From DQ towards DQG, one inequality at a time: triplet CH₃B with C–H3 at 1.9 Å, (4e, 5o)

The model geometry, chosen for the triplet, is Cs, with these bond lengths in Å: B–C 1.55; C–H1, C–H2 1.10; C–H3 1.11. Angles: H1–C–H2 110°, H1–C–H3 107°, H3–C–B 103°. From there C–H3 is set to 1.9 Å, the pieces moving rigidly. H is the Coulomb Hamiltonian of 4 electrons in the 5 natural orbitals of a ³A″ CASSCF/cc-pVDZ solution, with 5 inner orbitals (4 a′, 1 a″) kept full. This finite model is defined by its integrals in double precision, and its lower bounds say nothing about the continuum.

Orbitals (Cs labels; main atomic weights; outer means beyond the valence shells):
1 (a′): σ(C–H3); H3 1s 49%, C 2p 41%
2 (a′): on B; B 2s 51%, B 2p 46%
3 (a″): B 2p
4 (a′): σ*(C–H3); H3 1s 50%, C 2p 41%
5 (a′): outer

The determinant Φ with occupations |21100⟩ and unpaired spins up lies at −64.0374 hartree. E is H's lowest triplet eigenvalue, in millihartree (mEh) from there, and −E will be called the correlation energy. Starting from the DQ lower bound, how much does each short violated inequality of type G buy?

Energy bounds are rounded outwards (lower ones down, upper ones up). The gaps and percentages that follow come from the printed numbers, and are rounded up where marked ≤.

⟨H⟩ is linear in the one- and two-electron density matrices (the moments), so its minimum under conditions that every state obeys is a lower bound, here certified in interval arithmetic. The minimizing moments are called the optimum. With annihilators a, occupations n = a†a and their total N, ⟨B†B⟩ ≥ 0 for any linear combination B of monomials aa (D), a†a† (Q) or a†a (G). With S_z = S = 1, the sum rules are ⟨X(N↑ − 3)⟩ = ⟨X(N↓ − 1)⟩ = ⟨XS₊⟩ = 0 for X = 1 or a†a.

Full CI (24 ³A″ functions) gives a state Ψ with the leading weights |21100⟩ 0.917, |01120⟩ 0.079, |01102⟩ 0.0016, |11110⟩ 0.00086, |02110⟩ 0.00047, |10120⟩ 0.00025 and occupations 1.836, 1.000, 1.000, 0.161, 0.003. Ψ proves E ≤ −50.7975 and is numerically exact, so a lower bound's gap to that is its own slack. DQ gives E ≥ −61.53, a gap of 21% of the correlation energy, and DQG gives E ≥ −50.7976 (≤ 0.00020%, in 0.2 s). Each step below finds a few monomials that expose a violation in the last optimum, imposes the condition on all their combinations (a small block of its matrix), and minimizes again. Progress is given as a share of the way from DQ to DQG. Moments are uncertified, and those of the DQ optimum include the occupations 1.439, 1.002, 0.983, 0.551, 0.025.

Step 1. The optimum violates G on orbitals 3 [B 2p] and 4 [σ*(C–H3)]. For B = a†₃↑a₄↓, B†B = (1−n₃↑)n₄↓ = n₄↓ − n₃↑n₄↓ has the rounded mean 0.000 in Ψ, but −0.085 in that optimum. Then E ≥ −61.32, up by 0.21, and 2.0% of the way.

Step 2. The optimum violates G on orbitals 2 [on B] and 4 [σ*(C–H3)]. For B = a†₂↑a₄↓, B†B = (1−n₂↑)n₄↓ = n₄↓ − n₂↑n₄↓ has the rounded mean 0.000 in Ψ, but −0.108 in that optimum. Then E ≥ −54.64, up by 6.68, and 64% of the way.

Step 3. The optimum violates G on orbitals 1 [σ(C–H3)] and 5 [outer]. Take B₁ = a†₁↑a₅↓ and B₂ = a†₁↑a₁↓.
rounded mean of | Ψ | after step 2
B₁†B₁ = (1−n₁↑)n₅↓ = n₅↓ − n₁↑n₅↓ | 0.002 | 0.006
B₂†B₂ = (1−n₁↑)n₁↓ = n₁↓ − n₁↑n₁↓ | 0.000 | 0.000
B₁†B₂ = (1 − n₁↑)a†₅↓a₁↓ | 0.000 | −0.016
In the last column B₂ has a mean square of about zero, which by Cauchy–Schwarz leaves no room for such a cross term. For B = B₁ + B₂, ⟨B†B⟩ = 0.006 + 0.000 − 2×0.016 = −0.026, against 0.002 in Ψ. Then E ≥ −53.87, up by 0.77, and 71% of the way.

Step 4. The optimum violates G on orbitals 3 [B 2p], 4 [σ*(C–H3)] and 5 [outer]. Take B₁ = a†₃↑a₄↓ and B₂ = a†₃↑a₅↓.
rounded mean of | Ψ | after step 3
B₁†B₁ = (1−n₃↑)n₄↓ = n₄↓ − n₃↑n₄↓ | 0.000 | 0.000
B₂†B₂ = (1−n₃↑)n₅↓ = n₅↓ − n₃↑n₅↓ | 0.000 | −0.001
B₁†B₂ = (1 − n₃↑)a†₄↓a₅↓ | 0.000 | 0.010
The last column's −0.001 for B₂ is already impossible, and the cross term makes it worse. For B = B₁ − B₂, ⟨B†B⟩ = 0.000 − 0.001 − 2×0.010 = −0.021, against 0.000 in Ψ. Then E ≥ −53.82, up by 0.05, and 72% of the way.

Step 5. The optimum violates G on orbitals 1 [σ(C–H3)], 2 [on B] and 5 [outer]. Take B₁ = a†₂↑a₅↓ and B₂ = a†₂↑a₁↓.
rounded mean of | Ψ | after step 4
B₁†B₁ = (1−n₂↑)n₅↓ = n₅↓ − n₂↑n₅↓ | 0.000 | 0.000
B₂†B₂ = n₁↓(1−n₂↑) = n₁↓ − n₁↓n₂↑ | 0.000 | −0.002
B₁†B₂ = (1 − n₂↑)a†₅↓a₁↓ | 0.000 | 0.008
The last column's −0.002 for B₂ is already impossible, and the cross term makes it worse. For B = B₁ − B₂, ⟨B†B⟩ = 0.000 − 0.002 − 2×0.008 = −0.018, against 0.000 in Ψ. Then E ≥ −53.75, up by 0.07, and 72% of the way.

Step 6. The optimum violates G on orbitals 1 [σ(C–H3)], 2 [on B] and 3 [B 2p]. Take B₁ = a†₂↑a₃↓ and B₂ = a†₃↑a₁↓.
rounded mean of | Ψ | after step 5
B₁†B₁ = (1−n₂↑)n₃↓ = n₃↓ − n₂↑n₃↓ | 0.000 | 0.002
B₂†B₂ = n₁↓(1−n₃↑) = n₁↓ − n₁↓n₃↑ | 0.000 | −0.001
B₁†B₂ = a†₃↓a₂↑a†₃↑a₁↓ = a†₃↑a†₃↓a₂↑a₁↓ | 0.000 | −0.009
The last column's −0.001 for B₂ is already impossible, and the cross term makes it worse. For B = B₁ + B₂, ⟨B†B⟩ = 0.002 − 0.001 − 2×0.009 = −0.017, against 0.000 in Ψ. Then E ≥ −53.66, up by 0.09, and 73% of the way.

Step 7. The optimum violates G on orbitals 1 [σ(C–H3)], 2 [on B], 4 [σ*(C–H3)] and 5 [outer]. Take B₁ = a†₄↑a₁↑, B₂ = a†₁↓a₄↓ and B₃ = a†₂↑a₅↑.
rounded mean of | Ψ | after step 6
B₁†B₁ = n₁↑(1−n₄↑) = n₁↑ − n₁↑n₄↑ | 0.918 | 0.894
B₂†B₂ = (1−n₁↓)n₄↓ = n₄↓ − n₁↓n₄↓ | 0.080 | 0.083
B₃†B₃ = (1−n₂↑)n₅↑ = n₅↑ − n₂↑n₅↑ | 0.000 | 0.005
B₁†B₂ = a†₁↑a₄↑a†₁↓a₄↓ = a†₁↑a†₁↓a₄↓a₄↑ | −0.270 | −0.264
B₁†B₃ = a†₁↑a₄↑a†₂↑a₅↑ = a†₁↑a†₂↑a₅↑a₄↑ | 0.006 | 0.056
B₂†B₃ = a†₄↓a₁↓a†₂↑a₅↑ = −a†₂↑a†₄↓a₅↑a₁↓ | −0.002 | 0.002
For B = B₁ + 3B₂ − 3B₃, the last column gives ⟨B†B⟩ = 0.894 + 9×0.083 + 9×0.005 − 6×0.264 − 6×0.056 − 18×0.002 = −0.270, against 0.018 in Ψ. Then E ≥ −53.28, up by 0.38, and 77% of the way.

Step 8. The optimum violates G on orbitals 2 [on B], 4 [σ*(C–H3)] and 5 [outer]. Take B₁ = a†₂↑a₅↓ and B₂ = a†₂↑a₄↓.
rounded mean of | Ψ | after step 7
B₁†B₁ = (1−n₂↑)n₅↓ = n₅↓ − n₂↑n₅↓ | 0.000 | 0.000
B₂†B₂ = (1−n₂↑)n₄↓ = n₄↓ − n₂↑n₄↓ | 0.000 | 0.000
B₁†B₂ = (1 − n₂↑)a†₅↓a₄↓ | 0.000 | 0.008
In the last column B₁ has a mean square of about zero, which by Cauchy–Schwarz leaves no room for such a cross term. For B = B₁ − B₂, ⟨B†B⟩ = 0.000 + 0.000 − 2×0.008 = −0.016, against 0.000 in Ψ. Then E ≥ −53.00, up by 0.28, and 79% of the way.

Step 9. The optimum violates G on orbitals 2 [on B] and 4 [σ*(C–H3)]. Take B₁ = a†₄↑a₄↓ and B₂ = a†₂↑a₄↓.
rounded mean of | Ψ | after step 8
B₁†B₁ = (1−n₄↑)n₄↓ = n₄↓ − n₄↑n₄↓ | 0.000 | 0.003
B₂†B₂ = (1−n₂↑)n₄↓ = n₄↓ − n₂↑n₄↓ | 0.000 | 0.000
B₁†B₂ = −n₄↓a†₂↑a₄↑ | 0.000 | −0.007
In the last column B₂ has a mean square of about zero, which by Cauchy–Schwarz leaves no room for such a cross term. For B = B₁ + B₂, ⟨B†B⟩ = 0.003 + 0.000 − 2×0.007 = −0.011, against 0.000 in Ψ. Then E ≥ −52.84, up by 0.16, and 81% of the way.

Step 10. The optimum violates G on orbitals 1 [σ(C–H3)], 2 [on B], 4 [σ*(C–H3)] and 5 [outer]. Take B₁ = a†₄↑a₁↓, B₂ = a†₁↑a₄↓ and B₃ = a†₂↑a₅↓.
rounded mean of | Ψ | after step 9
B₁†B₁ = n₁↓(1−n₄↑) = n₁↓ − n₁↓n₄↑ | 0.917 | 0.901
B₂†B₂ = (1−n₁↑)n₄↓ = n₄↓ − n₁↑n₄↓ | 0.079 | 0.080
B₃†B₃ = (1−n₂↑)n₅↓ = n₅↓ − n₂↑n₅↓ | 0.000 | 0.000
B₁†B₂ = a†₁↓a₄↑a†₁↑a₄↓ = −a†₁↑a†₁↓a₄↓a₄↑ | 0.270 | 0.265
B₁†B₃ = a†₁↓a₄↑a†₂↑a₅↓ = a†₁↓a†₂↑a₅↓a₄↑ | 0.004 | 0.026
B₂†B₃ = a†₄↓a₁↑a†₂↑a₅↓ = −a†₂↑a†₄↓a₅↓a₁↑ | 0.001 | −0.001
For B = B₁ − 3B₂ − 3B₃, the last column gives ⟨B†B⟩ = 0.901 + 9×0.080 + 9×0.000 − 6×0.265 − 6×0.026 − 18×0.001 = −0.143, against 0.002 in Ψ. Then E ≥ −52.72, up by 0.12, and 82% of the way.

Some later steps, taken in the same way:
step | type | the block's lowest eigenvalue | E ≥ | of the way | gap over −E
15 | G | −0.0049 | −52.36 | 85% | 3.1%
20 | G | −0.0018 | −51.96 | 89% | 2.3%
30 | G | −0.0011 | −51.40 | 94% | 1.2%
40 | G | −0.00036 | −51.13 | 97% | 0.65%

At step 10, withdrawing the block of step 1, 2, 3, 4, 5, 6, 7, 8, 9 or 10 would cost under 0.01, under 0.01, 0.78, 0.30, 0.11, 0.02, 0.42, 0.24, 0.16 or 0.12 mEh. After step 40, the whole matrix still has an eigenvalue of −0.0042 in G.